The order of the low levels of He₂H₂⁴⁺ (line with spacings R, 2R/3 and R, R = 1.5 bohr)

Two electrons move in the continuum around fixed nuclei: He(1), H(1), H(2) and He(2) lie on a line in that order, with spacings R, 2R/3 and R, where R = 1.5. In atomic units Ĥ = h₁ + h₂ + 1/r₁₂, with h = −∇²/2 − 2/r_He(1) − 1/r_H(1) − 1/r_H(2) − 2/r_He(2). Energies omit the nuclear repulsion, 1/1 + 2·2/1.5 + 2·2/2.5 + 4/4 ≈ 6.267. The point group is D∞h, of whose rotations about the z axis only multiples of 45° are used to sort the states. Levels are numbered 1¹Σg⁺, 2¹Σg⁺, … in each sector. How much of their order can be proved?

Bounds are rounded outwards (lower ones down, upper ones up). Gaps come from the printed numbers.

The states of h below −1.11 are counted by the eigenvalues above 1 of its Birman–Schwinger kernel. Expanding that in 1540 Sturmians, with a bound on the rest, shows that eigenvalue number 18 is at most 0.967, so there are only 17: 4×σg + 3×σu + 3×πu + πg + δg. Gaussian orbitals |i⟩ approximate those, and 2×σu + πg + 2×σg + πu more allow for correlation. Bounds on their residuals prove h ≥ Σ eᵢ|i⟩⟨i| − 1.11(1 − P), where P projects on all 25. These are the main ones used below, with their radius about the centre of charge, their mean inverse distance from each kind of centre (which shows where they sit) and their e:

orbital | √⟨r²⟩ | ⟨1/r_He(1)⟩ | ⟨1/r_H(1)⟩ | e
1σg | 1.68 | 0.88 | 0.87 | −3.790
1σu | 2.00 | 1.11 | 0.61 | −3.623
2σg | 1.67 | 0.83 | 1.00 | −3.061
1πu | 1.97 | 0.45 | 0.62 | −2.093
2σu | 1.9 | 0.66 | 0.87 | −1.972
1πg | 2.5 | 0.48 | 0.47 | −1.725
3σg | 2.7 | 0.39 | 0.50 | −1.694

Without repulsion a configuration has its bare energy, the sum of its e. A state with an electron outside P is only known to lie above −3.790 − 1.11 = −4.900, a ceiling on every bound from these orbitals. Bazley's projection restores part of the repulsion: by Cauchy–Schwarz, 1/r₁₂ is at least the operator that is (Q r₁₂ Q)⁻¹ on a set Q of configurations and 0 elsewhere, so that replacement lowers every level. Here Q holds all 625 products, and the true Ĥ in the same space gives upper bounds (29 s). Each gap is relative to the level's distance below the one-electron ion at −3.789.

level | leading configuration (uncertified) | its bare energy | lower | upper | gap
1¹Σg⁺ | (1σg)² 69% | −3.790 − 3.790 = −7.580 | −7.117 | −7.111 | 0.18%
1³Σu⁺ | 1σg 1σu 98% | −3.790 − 3.623 = −7.413 | −7.087 | −7.083 | 0.12%
1¹Σu⁺ | 1σg 1σu 80% | −3.790 − 3.623 = −7.413 | −6.621 | −6.582 | 1.4%
2¹Σg⁺ | (1σu)² 48% | −3.623 − 3.623 = −7.246 | −6.567 | −6.525 | 1.5%
1³Σg⁺ | 1σg 2σg 98% | −3.790 − 3.061 = −6.851 | −6.376 | −6.367 | 0.35%
2³Σu⁺ | 1σu 2σg 96% | −3.623 − 3.061 = −6.684 | −6.241 | −6.231 | 0.41%
3¹Σg⁺ | 1σg 2σg 70% | −3.790 − 3.061 = −6.851 | −6.031 | −5.928 | 4.8%
2¹Σu⁺ | 1σu 2σg 71% | −3.623 − 3.061 = −6.684 | −5.946 | −5.854 | 4.5%
4¹Σg⁺ | (2σg)² 84% | −3.061 − 3.061 = −6.122 | −5.485 | −5.426 | 3.6%
1³Πu | 1σg 1πu 94% | −3.790 − 2.093 = −5.883 | −5.462 | −5.449 | 0.78%
1¹Πu | 1σg 1πu 89% | −3.790 − 2.093 = −5.883 | −5.424 | −5.401 | 1.4%
1¹Πg | 1σu 1πu 77% | −3.623 − 2.093 = −5.716 | −5.338 | −5.330 | 0.52%
1³Πg | 1σu 1πu 84% | −3.623 − 2.093 = −5.716 | −5.331 | −5.323 | 0.52%
3³Σu⁺ | 1σg 2σu 96% | −3.790 − 1.972 = −5.762 | −5.267 | −5.240 | 1.9%
3¹Σu⁺ | 1σg 2σu 53% | −3.790 − 1.972 = −5.762 | −5.143 | −5.064 | 6.2%
2³Σg⁺ | 1σg 3σg 77% | −3.790 − 1.694 = −5.484 | −5.140 | −5.126 | 1.0%
3³Σg⁺ | 1σu 2σu 81% | −3.623 − 1.972 = −5.595 | −5.129 | −5.104 | 1.9%
5¹Σg⁺ | 1σg 3σg 83% | −3.790 − 1.694 = −5.484 | −5.115 | −5.093 | 1.7%
2³Πg | 1σg 1πg 82% | −3.790 − 1.725 = −5.515 | −5.086 | −5.062 | 1.9%

The same calculation puts every other level at −5.039 or above, so exactly 8·1 + 2·2 + 6·3 + 3·6 = 48 states lie lower, counting each level's spin and spatial degeneracy. The proved order is 1¹Σg⁺ < 1³Σu⁺ < 1¹Σu⁺ < 2¹Σg⁺ < 1³Σg⁺ < 2³Σu⁺ < {3¹Σg⁺, 2¹Σu⁺} < {4¹Σg⁺, 1³Πu} < 1¹Πu < {1¹Πg, 1³Πg} < 3³Σu⁺ < {3¹Σu⁺, 2³Σg⁺, 3³Σg⁺, 5¹Σg⁺, 2³Πg}, with chains of overlapping enclosures in braces. Within braces, 2³Σg⁺ lies below 5¹Σg⁺; 3³Σg⁺ and 5¹Σg⁺ lie below 2³Πg. Repulsion puts 2³Σu⁺ below 3¹Σg⁺, although 1σu 2σg starts 0.167 above 1σg 2σg.

Separate Temple–Lehmann bounds with correlated Gaussians narrow 1¹Σg⁺ to [−7.1116908, −7.1116640], 1³Σu⁺ to [−7.0838819, −7.0838705] and 1¹Σu⁺ to [−6.5874270, −6.5873796].

Where one configuration makes up at least half of both a triplet and a singlet of the same symmetry, the best of these enclosures test Hund's rule. The means are those of the pure configuration in each spin:

configuration | levels | ⟨r₁₂⟩ | ⟨1/r₁₂⟩ | singlet − triplet | lower level
1σg 1σu | 1³Σu⁺, 1¹Σu⁺ | 3.24, 1.35 | 0.345, 1.03 | [0.4964435, 0.4965023] | triplet
1σg 2σg | 1³Σg⁺, 3¹Σg⁺ | 2.25, 1.93 | 0.501, 0.888 | [0.336, 0.448] | triplet
1σu 2σg | 2³Σu⁺, 2¹Σu⁺ | 2.77, 1.85 | 0.456, 0.831 | [0.285, 0.387] | triplet
1σg 1πu | 1³Πu, 1¹Πu | 2.50, 2.30 | 0.470, 0.562 | [0.025, 0.061] | triplet
1σu 1πu | 1³Πg, 1¹Πg | 2.64, 2.61 | 0.445, 0.484 | [−0.015, 0.001] | undecided
1σg 2σu | 3³Σu⁺, 3¹Σu⁺ | 2.30, 2.21 | 0.543, 0.730 | [0.097, 0.203] | triplet
1σg 3σg | 2³Σg⁺, 5¹Σg⁺ | 2.98, 2.95 | 0.388, 0.434 | [0.011, 0.047] | triplet